Building a superpotential for the cubic soft-core Coulomb potential, one function at a time

In the continuum in three dimensions, H = −½∇² + V(r) in atomic units, with V(r) = −1/(r³ + 1)^(1/3). Bound the lowest level E with ℓ = 0 and with ℓ = 1 by factorizing H. Errors are relative to the binding energy.

Bounds are rounded outwards (lower ones down, upper ones up). Errors come from the printed numbers, unless stated otherwise.

For ℓ = 0 and any φ(r), let A = d/dr − 1/r + φ. On reduced radial functions H = ½A†A + L, where L = V + ½(φ′ + 2φ/r − φ²), so E ≥ inf L (Barta), as A†A ≥ 0. If the solution of Au = 0 has a finite norm and energy, it gives the upper bound ⟨L⟩. Maximizing inf L is a convex problem. Of 27 candidate terms, each step adds the one that does best and can be rounded and proved in interval arithmetic, with near ties going to the shorter formula. A few of the others, picked by rank, are compared with it, using unrounded and uncertified optima. The tables give each step's bounds, L at a few radii, and the time to round and prove the lower bound. Errors are measured from the middle of the node count's interval.

1. Alone, r/√(1 + r²) leaves an error of 8.3%. Using r e^(−0.2r) instead would make it 3.1 times as large, and using a constant instead would make it 3.2 times as large. With φ = 0.7r/√(1 + r²), L = −1/(1 + r³)^(1/3) + 1.05/√(1 + r²) − 0.245r²/(1 + r²) − 0.35r²/(1 + r²)^(3/2) ≥ −0.335, tightest at r ≈ 1.7. Here u = r exp(−0.7√(1 + r²)).
2. Adding r/(1 + r²) removes 79% of the error. That gain would be 81% as large with r e^(−r), under 1% with 1/√r and under 1% with a constant. With φ = 0.792r/√(1 + r²) − 0.23r/(1 + r²), L = −1/(1 + r³)^(1/3) + 1.188/√(1 + r²) − 0.345/(1 + r²) − 0.313632r²/(1 + r²) − 0.21384r²/(1 + r²)^(3/2) + 0.20355r²/(1 + r²)² ≥ −0.3148, tightest at r ≈ 1.4 and 10. Here u = r (1 + r²)^(0.115) exp(−0.792√(1 + r²)).
3. Adding r e^(−r²) removes 62% of the error. That gain would be 99% as large with r/√(0.25 + r²), under 1% with 1/√r and under 1% with a constant. With φ = 0.786r/√(1 + r²) − 0.228r/(1 + r²) − 0.037r e^(−r²), φ′ = 0.786/(1 + r²)^(3/2) + 0.228(1 + r)(r − 1)/(1 + r²)² + 0.037(2r² − 1)e^(−r²) and L ≥ −0.3115, tightest at r ≈ 1.0, 2.6 and 5.4.
4. Adding r/√(0.25 + r²) removes 54% of the error. That gain would be 86% as large with r/(0.25 + r²). With φ = 0.87r/√(1 + r²) − 0.21r/(1 + r²) − 0.023r e^(−r²) − 0.0885r/√(0.25 + r²), φ′ = 0.87/(1 + r²)^(3/2) + 0.21(1 + r)(r − 1)/(1 + r²)² + 0.023(2r² − 1)e^(−r²) − 0.177/(1 + 4r²)^(3/2) and L ≥ −0.31039, tightest at r ≈ 1.1 and 2.8.
5. Adding e^(−r) removes 50% of the error. That gain would be 98% as large with r/(0.25 + r²). With φ = r/√(1 + r²) − 0.204r/(1 + r²) − 0.012r e^(−r²) − 0.2184r/√(0.25 + r²) + 0.043e^(−r), φ′ = 1/(1 + r²)^(3/2) + 0.204(1 + r)(r − 1)/(1 + r²)² + 0.012(2r² − 1)e^(−r²) − 0.4368/(1 + 4r²)^(3/2) − 0.043e^(−r) and L ≥ −0.30992, tightest at r ≈ 0.36, 1.1 and 2.7.

A validated node count gives −0.30945688 < E < −0.30945687.
step | lower | error | upper | error | L(0.3) | L(1.2) | L(2.1) | L(3.6) | L(7) | time
1 | −0.335 | 8.3% | −0.30855 | 0.29% | −0.033 | −0.320 | −0.331 | −0.309 | −0.283 | 20 ms
2 | −0.3148 | 1.7% | −0.30933 | 0.041% | −0.1972 | −0.3132 | −0.3131 | −0.3133 | −0.3146 | 40 ms
3 | −0.3115 | 0.66% | −0.309435 | 0.0071% | −0.2488 | −0.3107 | −0.3109 | −0.3112 | −0.3112 | 60 ms
4 | −0.31039 | 0.30% | −0.3094536 | 0.0011% | −0.2957 | −0.31002 | −0.30997 | −0.31033 | −0.30973 | 0.1 s
5 | −0.30992 | 0.15% | −0.3094551 | 0.00057% | −0.30757 | −0.30987 | −0.30977 | −0.30991 | −0.30968 | 0.2 s

Refitting without one term multiplies the final unrounded error by 30 (r/√(1 + r²)), 20 (r/(1 + r²)), 2.0 (r e^(−r²)), 4.3 (r/√(0.25 + r²)) and 2.0 (e^(−r)). At step 5 the dual optimum (uncertified), the lowest-energy distribution that these terms can't rule out, puts probabilities 0.026, 0.326, 0.556 and 0.092 at r ≈ 0.358, 1.13, 2.73 and 4.21. Its ⟨r⟩ ≈ 2.28 and ⟨V⟩ ≈ −0.490 compare with the true 2.35 and −0.488.

For ℓ = 1, L = V + ½(φ′ + 4φ/r − φ²).

1. Alone, r/√(1 + r²) leaves an error of 0.58%. Using a constant instead would make it 5.6 times as large, and using 1/(20 + r) instead would make it 21 times as large. With φ = 0.487r/√(1 + r²), L = −1/(1 + r³)^(1/3) + 1.2175/√(1 + r²) − 0.1185845r²/(1 + r²) − 0.2435r²/(1 + r²)^(3/2) ≥ −0.12065, tightest at r ≈ 4.7. Here u = r² exp(−0.487√(1 + r²)).
2. Adding r/(1 + r²) removes 50% of the error. That gain would be 88% as large with r e^(−r). With φ = 0.489r/√(1 + r²) − 0.016r/(1 + r²), L = −1/(1 + r³)^(1/3) + 1.2225/√(1 + r²) − 0.04/(1 + r²) − 0.1195605r²/(1 + r²) − 0.236676r²/(1 + r²)^(3/2) + 0.015872r²/(1 + r²)² ≥ −0.1203, tightest at r ≈ 2.7 and 7.1. Here u = r² (1 + r²)^(0.008) exp(−0.489√(1 + r²)).
3. Adding r/√(25 + r²) removes 26% of the error. That gain would be 79% as large with r e^(−r²). With φ = 0.51r/√(1 + r²) − 0.053r/(1 + r²) − 0.0199r/√(25 + r²), φ′ = 0.51/(1 + r²)^(3/2) + 0.053(1 + r)(r − 1)/(1 + r²)² − 0.4975/(25 + r²)^(3/2) and L ≥ −0.12021, tightest at r ≈ 2.0 and 5.8.

A validated node count gives −0.11995526 < E < −0.11995525.
step | lower | error | upper | error | L(1) | L(3) | L(4.9) | L(7.6) | L(10) | time
1 | −0.12065 | 0.58% | −0.119937 | 0.015% | −0.0782 | −0.12034 | −0.12064 | −0.12044 | −0.12022 | 30 ms
2 | −0.1203 | 0.29% | −0.1199472 | 0.0067% | −0.0888 | −0.12026 | −0.12026 | −0.12029 | −0.12026 | 40 ms
3 | −0.12021 | 0.21% | −0.1199518 | 0.0029% | −0.0995 | −0.12000 | −0.12018 | −0.12016 | −0.12008 | 60 ms

At step 3 the dual optimum (uncertified), the lowest-energy distribution that these terms can't rule out, puts probabilities 0.177 and 0.823 at r ≈ 2.02 and 5.63. Its ⟨r⟩ ≈ 4.99 and ⟨V⟩ ≈ −0.230 compare with the true 5.27 and −0.230.

These factorizations alone put the excitation energy between 0.18924 and 0.18997.